Contact forces on a line: energy bounds for AAAABC with masses 1 : 2 : 2

Particles on a continuous line, at zero total momentum, have H = Σpᵢ²/2mᵢ − Σgᵢⱼ δ(xᵢ − xⱼ), with ħ = 1, masses m_A = 1, m_B = 2 and m_C = 2, and couplings g_AA = −1, g_AB = 2, g_AC = 2 and g_BC = 4. Like particles are bosons. Bound the bottom E of the spectrum of AAAABC, and test its stability.

Bounds given as decimals are rounded outwards (lower ones down, upper ones up), and decimal values of ε down. Percentages come from the printed numbers.

Pairs. If the kinetic energy is shared out as Σaᵢⱼpᵢⱼ², with pᵢⱼ conjugate to xᵢ − xⱼ, each attractive pair contributes at least −g²/4a. With μ the reduced mass, the naive a = 1/(10μ) drops the pairs' overall motion, and Hall and Post's a = (mᵢ + mⱼ)/(2μΣm) does not. Their optimized version also mixes spectators' momenta into each pᵢⱼ (particles are numbered alphabetically). Percentages are gaps to the best upper bound, relative to its size.
The attractive pairs AB, AC and BC get a = (3/20, 3/20, 1/10) and E ≥ 4 × (−20/3) + 4 × (−20/3) − 40 = −280/3 (350%), or a = (9/32, 9/32, 1/4) and E ≥ 4 × (−32/9) + 4 × (−32/9) − 16 = −400/9 (114%). With p₁₅ = (p₁ − p₅)/2 − (163/494)(p₂ + p₃ + p₄) − (82/247)p₆, p₁₆ = (p₁ − p₆)/2 − (163/494)(p₂ + p₃ + p₄) − (82/247)p₅ and p₅₆ = (p₅ − p₆)/2, the shares can be a = (0.3627, 0.3627, 0.4180), rounded down, and E ≥ −31.63 (53%).

Orderings. Cut space into the orderings of the particles, and split each contact's g into shares y and y′ for the two orderings that meet there. In one ordering, give the particles numbers u that step up by y from left to right. Completing the squares |∂ᵢΨ + 2mᵢuᵢΨ|², with Σmu shifted to 0, absorbs those shares and leaves the energy ε = −2[Σmu² − (Σmu)²/Σm], so E ≥ min ε. One choice is y = g/2. Another is Barta's, 2mᵢuᵢ = −∂ᵢ ln ψ for ψ = exp(−Σκᵢⱼ|xᵢ − xⱼ|) with κ = μg, and then ε is ψ's local energy. Mirror images are counted together.
Here κ = −1/2 (AA), 4/3 (AB), 4/3 (AC) and 4 (BC).
ordering | ε for y = g/2 | 2mu from ψ | its ε
AAAABC | −67/4 | −7/6, −13/6, −19/6, −25/6, 4/3, 28/3 | −701/18
AAAACB | −67/4 | −7/6, −13/6, −19/6, −25/6, 4/3, 28/3 | −701/18
AAABAC | −279/16 | −7/6, −13/6, −19/6, −4/3, −3/2, 28/3 | −565/18
AAABCA | −463/16 | −7/6, −13/6, −19/6, −4/3, 20/3, 7/6 | −365/18
AAACAB | −279/16 | −7/6, −13/6, −19/6, −4/3, −3/2, 28/3 | −565/18
AAACBA | −463/16 | −7/6, −13/6, −19/6, −4/3, 20/3, 7/6 | −365/18
AABAAC | −47/4 | −7/6, −13/6, −4, −1/2, −3/2, 28/3 | −541/18
AABACA | −447/16 | −7/6, −13/6, −4, −1/2, 20/3, 7/6 | −341/18
AABCAA | −33 | −7/6, −13/6, −4, 4, 13/6, 7/6 | −253/18
AACAAB | −47/4 | −7/6, −13/6, −4, −1/2, −3/2, 28/3 | −541/18
AACABA | −447/16 | −7/6, −13/6, −4, −1/2, 20/3, 7/6 | −341/18
ABAAAC | −111/16 | −7/6, −20/3, 1/2, −1/2, −3/2, 28/3 | −629/18
ABAACA | −17 | −7/6, −20/3, 1/2, −1/2, 20/3, 7/6 | −143/6
ACAAAB | −111/16 | −7/6, −20/3, 1/2, −1/2, −3/2, 28/3 | −629/18
BAAAAC | −3 | −28/3, 3/2, 1/2, −1/2, −3/2, 28/3 | −829/18
Halving is limited by AABCAA, where u = (0, −1/2, 1/2, 5/2, 7/2, 3) and E ≥ −2[69/2 − 12²/8] = −33 (59%). Barta's choice is limited by BAAAAC, and gives E ≥ −829/18 (122%).

Best shares. Maximizing min ε, with y + y′ ≥ g at each contact, is a convex problem, whose solution is rounded here. The last column compares its multipliers with the orderings' probabilities in the best one-term trial state, each rounded so that they add up to 1.
ordering | y | ε | probability
AAAABC | −0.5, −0.5, −0.5, 1.42, 2 | −21.66 | 0.058 / 0.028
AAAACB | −0.5, −0.5, −0.5, 1.42, 2 | −21.66 | 0.058 / 0.028
AAABAC | −0.5, −0.5, 0.77, 0.58, 1.93 | −21.58 | 0.051 / 0.032
AAABCA | −0.5, −0.5, 0.98, 2, 0.07 | −21.60 | 0.130 / 0.139
AAACAB | −0.5, −0.5, 0.77, 0.58, 1.93 | −21.58 | 0.051 / 0.032
AAACBA | −0.5, −0.5, 0.98, 2, 0.07 | −21.60 | 0.130 / 0.139
AABAAC | −0.5, 0.21, 1.23, −0.5, 2.11 | −21.72 | 0.035 / 0.027
AABACA | −0.5, 0.34, 1.02, 1.47, −0.11 | −21.69 | 0.097 / 0.116
AABCAA | −0.5, 0.53, 2, 0.53, −0.5 | −21.61 | 0.162 / 0.225
AACAAB | −0.5, 0.21, 1.23, −0.5, 2.11 | −21.72 | 0.035 / 0.027
AACABA | −0.5, 0.34, 1.02, 1.47, −0.11 | −21.69 | 0.097 / 0.116
ABAAAC | −0.3, 1.79, −0.5, −0.5, 2.23 | −21.59 | 0.018 / 0.014
ABAACA | −0.23, 1.66, −0.5, 1.66, −0.23 | −21.73 | 0.054 / 0.060
ACAAAB | −0.3, 1.79, −0.5, −0.5, 2.23 | −21.59 | 0.018 / 0.014
BAAAAC | 2.3, −0.5, −0.5, −0.5, 2.3 | −21.72 | 0.006 / 0.003
So E ≥ −21.73, and with six decimals in y, E ≥ −21.64 (4.3%, 0.1 s).

Upper bounds. The state exp(−Σ c × gap between neighbours) is continuous if each rate c depends only on the two groups that the gap separates, and an ordering then has weight Π1/c, as does its mirror image.
Barta's ψ has c = 7/6 (A|AAABC), 28/3 (B|AAAAC), 28/3 (C|AAAAB), 10/3 (AA|AABC), 47/6 (AB|AAAC), 47/6 (AC|AAAB), 32/3 (BC|AAAA), 13/2 (AAA|ABC) and 22/3 (AAB|AAC), and the weighted mean of its ε gives E ≤ −19.69. Rates (1.9, 8.3, 8.3, 4.2, 8.1, 8.1, 9.3, 6.8, 8.1) give −20.61, and a sum of six such terms gives −20.74 (6.0 s).

Result. The same method bounds the fragments, whose energies are the break-up thresholds. For the whole cluster, −21.64 ≤ E ≤ −20.74. The thresholds obey E(AAABC) ≥ −19.50, E(AABC) + E(AA) ≥ −16.61, E(ABC) + E(AAA) ≥ −12.82 and E(AAAA) + E(BC) ≥ −8.00, and the rest are no lower than the last, so AAAABC is stable by at least 1.2.